Three proposed lower bounds for three attracting masses, 1, 1 and 2

In the 3D continuum (ħ = 1), three particles with masses 1, 1 and 2 have
H = p₁²/2 + p₂²/2 + p₃²/4 − 2/r₁₂ − 5/r₁₃ − 3/r₂₃.
E is the bottom of the spectrum at zero total momentum, with no exchange symmetry imposed.
Test these claims.
(a) The local energy of exp(−r₁₂/2 − 5r₁₃/3 − r₂₃) is at least its value for a large triangle, where the 1/r terms vanish and no cosine exceeds 1: E ≥ (−1 − 25/3 − 3 − 10/3 − 2 − 10/3)/4.
(b) The local energy of exp(−r₁₂ − 10r₁₃/3 − 2r₂₃) is −37/3 − (10/3)·cos θ₁ − 2·cos θ₂ − (10/3)·cos θ₃, with θᵢ the angle at i. A triangle's cosines sum to at most 3/2, at 60°, so E ≥ −37/3 − (10/3 + 2 + 10/3)/2.
(c) Replace each −g/r by its tangent in r², −3g/(2d) + gr²/(2d³), with g/d³ = 5mᵢmⱼ. All six modes then have frequency √20, so E ≥ 3√20 − 1.5·(20^(1/3) + 250^(1/3) + 90^(1/3)).

Final and intermediate bounds are rounded outwards (lower ones down, upper ones up) unless marked otherwise, with their coefficients rounded in the safe direction. The gap comes from the printed bounds.

1. A trial state. Any state's mean energy bounds E from above. Put r₁₂ = x + y, r₁₃ = x + z, r₂₃ = y + z, with volume r₁₂r₁₃r₂₃ dx dy dz. For the weight exp(−αx − βy − γz), let Π = αβγ. In units of 1/Π³, the overlap (the integral of 1) is 2(α + β + γ)(αβ + αγ + βγ) − 4Π, and the integral of 1/r₁₂ is 2α²β² + (α + β + γ)Π. By parts, ψ = e^(−F) has ⟨p²⟩ = ⟨∇²F⟩/2. Take ψ = exp(−r₁₂/2 − 3r₁₃/2 − r₂₃).
ψ² has (α, β, γ) = (4, 3, 5), Π = 60 and overlap 2·12·47 − 4·60 = 888. 1/r₁₂ gives 2·12² + 720 = 1008, 1/r₁₃ gives 2·20² + 720 = 1520 and 1/r₂₃ gives 2·15² + 720 = 1170.
Then p₁² gives (1/2)·1008 + (3/2)·1520 = 2784, p₂² gives (1/2)·1008 + 1170 = 1674 and p₃² gives (3/2)·1520 + 1170 = 3450. The kinetic energy is (1/2)·2784 + (1/2)·1674 + (1/4)·3450 = 6183/2 and the net attraction is 2·1008 + 5·1520 + 3·1170 = 13126.
Multiplying the exponents by λ gives ⟨H⟩ ≤ 3.4815λ² − 14.781λ. At λ ≈ 2.123, E ≤ −14.781²/(4·3.4815) ≤ −15.68.

2. A bound that holds. Each of these momenta is conjugate to its pair's separation, and is squared using p₁ + p₂ + p₃ = 0:
k₁₂ = p₁/3 − 2p₂/3, k₁₂² = p₁²/3 + 2p₂²/3 − 2p₃²/9
k₁₃ = 2p₁/3 − p₃/3, k₁₃² = 2p₁²/3 − 2p₂²/9 + p₃²/3
k₂₃ = 0.8p₂ − p₃/5, k₂₃² = −0.16p₁² + 0.8p₂² + p₃²/5
The kinetic energy is at least 0.367k₁₂² + 0.688k₁₃² + 0.51k₂₃², term by term:
p₁²: (1/3)·0.367 + (2/3)·0.688 − 0.16·0.51 ≤ 1/2
p₂²: (2/3)·0.367 − (2/9)·0.688 + 0.8·0.51 ≤ 1/2
p₃²: −(2/9)·0.367 + (1/3)·0.688 + 0.2·0.51 ≤ 1/4
As ak² − g/r ≥ −g²/(4a), E ≥ −(4/0.367 + 25/0.688 + 9/0.51)/4 ≥ −16.23.

3. The claims.
(a) comes to −5.25, and is false: the trial state lies at least 10.43 below it. Those exponents are half the cusp values, so −1/r₁₂ − 5/(2r₁₃) − 3/(2r₂₃) is left over and the local energy has no lower bound.
(b) comes to −16.66 (rounded up). That's true, as E ≥ −16.23, but the argument fails. With unequal weights the equilateral triangle isn't the worst: the cosine terms reach ((10/3)·(10/3)/2 + (10/3)·2/(10/3) + (10/3)·2/(10/3))/2 ≈ 4.778, not 4.333.
(c) comes to −6.83 (rounded down), and is false: the trial state lies at least 8.85 below it. −1/r is concave in r², so its tangents lie above it, and the number is an upper bound.

Result: −16.23 ≤ E ≤ −15.68. The gap is 3.5% of the trial state's total binding, 15.68.